Lower bounds from smaller clusters, for a negative biexciton with hole mass 2 and electron mass 1

Five point charges move in continuous three-dimensional space, with H = Σ pᵢ²/2mᵢ + Σᵢ<ⱼ qᵢqⱼ/rᵢⱼ and ħ = 1. Particles 1 to 5 have charges +1, +1, −1, −1, −1 and masses 2, 2, 1, 1, 1. E is the bottom of the spectrum, at zero total momentum. No exclusion principle is imposed, as if identical particles were bosons or all had different internal states. Labels such as 13 name groups of particles. Bound E by splitting H.

Bounds are rounded outwards (lower ones down, upper ones up). Gaps, and percentages of them, come from the printed numbers.

If H is split into pieces, E is at least the sum of their ground energies. An attraction −g/r with kinetic energy νk²/2, where the momentum k is conjugate to the separation, has the ground energy −g²/(2ν). An isolated pair has ν = 1/mᵢ + 1/mⱼ:
attracting pairs | g | ν | energy alone
13, 14, 15, 23, 24, 25 | 1 | 1.5 | −1/3

Drop the repulsions (12, 34, 35, 45) and divide each particle's kinetic energy equally among its attractions. Rounded down, the pairs get ν₁₃ = ν₁₄ = ν₁₅ = ν₂₃ = ν₂₄ = ν₂₅ = 2/3, so E ≥ −½[6 × 1/(2/3)] = −4.5000. Tuning the shares was found to gain under 1%.

At zero total momentum p₁ can be eliminated, and any combination Σcₙpₙ with cⱼ − cᵢ = 1 (and c₁ = 0) is conjugate to the separation of i and j. A semidefinite program picks
k₁₃ = 0.413p₂ + p₃ + 0.284p₄ + 0.284p₅, ν₁₃ = 0.973
k₁₄ = 0.413p₂ + 0.284p₃ + p₄ + 0.284p₅, ν₁₄ = 0.973
k₁₅ = 0.413p₂ + 0.284p₃ + 0.284p₄ + p₅, ν₁₅ = 0.973
k₂₃ = −0.413p₂ + 0.587p₃ − 0.13p₄ − 0.13p₅, ν₂₃ = 0.973
k₂₄ = −0.413p₂ − 0.13p₃ + 0.587p₄ − 0.13p₅, ν₂₄ = 0.973
k₂₅ = −0.413p₂ − 0.13p₃ − 0.13p₄ + 0.587p₅, ν₂₅ = 0.973
To three decimals, Σνk² is 0.996p₂² + 1.498p₃² + 1.498p₄² + 1.498p₅² + 0.997p₂·p₃ + 0.997p₂·p₄ + 0.997p₂·p₅ + 0.998p₃·p₄ + 0.998p₃·p₅ + 0.998p₄·p₅, and twice the kinetic energy is p₂² + 1.5p₃² + 1.5p₄² + 1.5p₅² + p₂·p₃ + p₂·p₄ + p₂·p₅ + p₃·p₄ + p₃·p₅ + p₄·p₅. Unrounded, the latter minus the former is positive semidefinite. So E ≥ −½[6 × 1/0.973] ≥ −3.0833.

A triple can also keep part of a repulsion. Each takes a positive part of the kinetic form, which fixes its three ν (rounded here, with their shares of the isolated values; the rest of each is spent in triples that lack that pair). Its energy is at least inf (hφ)/φ for its Hamiltonian h and any φ > 0 (Barta). Here log φ is a polynomial of 255 terms in compactified distances, and Bernstein expansions verify the infimum. With optimized shares:
134 (and likewise 135, 145, 234, 235, 245): potential −0.365/r₁₃ − 0.365/r₁₄ + 0.5/r₃₄, with ν₁₃ = 0.4395 (29%), ν₁₄ = 0.4395 (29%), ν₃₄ < 0.0001. Its pair 13 alone would have −0.1516, and the triple is above −0.15176.
123 (and likewise 124, 125): potential −0.27/r₁₃ − 0.27/r₂₃ + (1/3)/r₁₂, with ν₁₃ = 0.3959 (26%), ν₂₃ = 0.3959 (26%), ν₁₂ < 0.0001. Its pair 13 alone would have −0.09207, and the triple is above −0.09245.
So E ≥ −6 × 0.15176 − 3 × 0.09245 ≥ −1.1880.

From above, 300 correlated Gaussians give E ≤ −0.7461, in ball arithmetic. Relative to that energy:
pieces | E ≥ | gap | seconds
pairs, equal shares | −4.5000 | 503% | –
pairs, mixed momenta | −3.0833 | 313% | 0.01
triples | −1.1880 | 59% | 36
Thus −1.1880 ≤ E ≤ −0.7461, from the row for triples. Triples close 81% of the gap that pairs leave.

The rest is uncertified. The triples' own trial energies add up to −1.1856, so up to about 0.54% of their gap comes from bounding them, and the rest from the splitting. With the repulsions dropped, the best triples would give about −2.96. In the Gaussian state the repulsion is 0.329 (12) and 0.780 (34, 35, 45), or 47% of the pairs' gap of 2.3372. Each triple's mean in that state exceeds its bound. The last column is the loss, relative to |E|, of the best splitting without that triple and its copies.
triple | mean | excess, over all copies | loss without it
134 (×6) | −0.09422 | 0.34524 | 129%
123 (×3) | −0.06029 | 0.09648 | 35%

The relaxations' optimal ⟨1/r⟩, beside the Gaussian state's:
pairs | coupling | pairs' optimum | triples' optimum | Gaussians
12 | +1 | dropped | 0.12 | 0.329
13, 14, 15, 23, 24, 25 | −1 | 1.03 | 0.42 | 0.433
34, 35, 45 | +1 | dropped | under 0.002 | 0.260